Five bosons on Haldane's sphere at 2l = 16 with Coulomb repulsion

N = 5 bosons share the 17 orbitals of one Landau level on a sphere, a finite shell with l = 8. That is the value 2l = 4 N − 4 of Laughlin's ν = 1/4 state. With n_m the number of pairs of angular momentum 2l − m (m even), and Haldane's pseudopotentials V_m as coefficients,
H = 0.9374 n₀ + 0.3626 n₂ + 0.2733 n₄ + 0.2336 n₆ + 0.2112 n₈ + 0.1975 n₁₀ + 0.189 n₁₂ + 0.1841 n₁₄ + 0.1821 n₁₆.
These are the rounded values for 1/r (in units of e²/εℓ) in the n = 0 Landau level, with r the chord in magnetic lengths ℓ and radius √8. There is no neutralizing background. Bound the ground-state energy E.

Bounds are rounded outwards (lower ones down, upper ones up), and the certificate's constant down. Gaps come from the printed numbers.

The 9 numbers n_m ≥ 0 sum to 10. Spread evenly over the pair states they give 4.062, the mean energy of all 20,349 states. The occupations 10001000002000001 of the L_z orbitals give E ≤ 2.991. An unrestricted condensate (0.2 s) gives E ≤ 3.582. The best vector in 649 occupation states (30 ms) gives E ≤ 2.399. Gaps to the best upper bound are given as shares of the 1.663 gained below that mean.

Minimizing ⟨H⟩ over mean n_m, under conditions that every state obeys, bounds E from below. The rank-k density multipole has the square G_k = 5 + 2 Σ R_k(m) n_m ≥ 0, where the 6j symbol in R_k(m) = 17(−1)^m{8 8 16−m; 8 8 k} makes it a polynomial in x = (16 − m)(17 − m)/144 − 1: R₁ = x, R₂ = (144 x² + x − 48)/95.
With G₁ alone, the minimum 2.324 has n₆ = 180/19 and n₈ = 10/19, where R₁ ≈ −0.236, −0.500 and G₁ = 0. Dually, with rounded multipliers, every V_m ≥ 0.2536 + 0.0849 R₁, and Σ R_k n_m ≥ −2.5, so E ≥ 10·0.2536 − 2.5·0.0849 ≥ 2.323.
With G₁ and G₂ alone, the minimum 2.377 has n₄ ≈ 2.81, n₆ ≈ 5.83 and n₁₆ ≈ 1.36, where R₂ ≈ −0.494, −0.423, 1.000 and G₁ = G₂ = 0. Dually, again with rounded multipliers, every V_m ≥ 0.2793 + 0.1319 R₁ + 0.0346 R₂, so E ≥ 10·0.2793 − 2.5·0.1665 ≥ 2.376.
Each row gives the bound, and the multipole that its minimum violates most, both from unrounded n_m.
conditions | E ≥ | gap | worst multipole | time
G_k, k ≤ 1 | 2.324 | 4.5% | G₂ = −3.2 | <1 ms
G_k, k ≤ 2 | 2.377 | 1.3% | G₅ = −0.32 | <1 ms
G_k, k ≤ 3 | 2.377 | 1.3% | G₅ = −0.32 | <1 ms
G_k, k ≤ 4 | 2.377 | 1.3% | G₅ = −0.32 | <1 ms
G_k, k ≤ 5 | 2.377 | 1.3% | all ≥ 0 | <1 ms
Onsager's choice, subtracting the potential's own multipole expansion, gives 1.165 (gap 74%).

A rounded certificate for the full linear program subtracts
0.0647 G₁ + 0.0169 G₂ + 0.0007 G₅
from H, leaving the constant −0.41150 and pair energies ≥ 0.27889. So E ≥ 10·0.27889 − 0.41150 ≥ 2.377. The best trial state's excess of 0.022 over that sits, by unrounded values, in G₂ (63%), G₅ (19%), n₈ (9%) and n₁₀ (5%), with the other 4% in smaller terms.

In all, 2.377 ≤ E ≤ 2.399.

The mean n_m at each optimum, and the structure factor from all the unrounded n_m (uncertified):
m | x | spread evenly | linear program | best trial
0 | 0.89 | 2.16 | 0 | 0.00
2 | 0.46 | 1.90 | 0 | 0.01
4 | 0.08 | 1.63 | 2.83 | 4.48
6 | −0.24 | 1.37 | 5.78 | 2.24
8 | −0.50 | 1.11 | 0 | 1.16
10 | −0.71 | 0.85 | 0 | 0.75
12 | −0.86 | 0.59 | 0 | 0.71
14 | −0.96 | 0.33 | 0.29 | 0.53
16 | −1.00 | 0.07 | 1.09 | 0.11
G_k/5 for k = 1, …, 12, linear program: 0, 0, 1.04, 2.39, 0, 1.01, 0.94, 1.54, 0.23, 1.49, 1.46, 2.28.
Best trial: 0.00, 0.15, 0.99, 1.72, 1.10, 0.65, 0.66, 0.98, 1.35, 1.52, 1.53, 1.45.

Adding ⟨H⟩ ≤ 2.399 and extremizing each quantity proves that every ground state has ⟨n₀⟩ ≤ 0.05, ⟨n₂⟩ ≤ 0.70, 4.37 ≤ ⟨G₄⟩ ≤ 13.23 and G₁ ≤ 0.324. As L(L + 1) = 72 G₁, its angular momentum is L ≤ 4, out of a possible 40.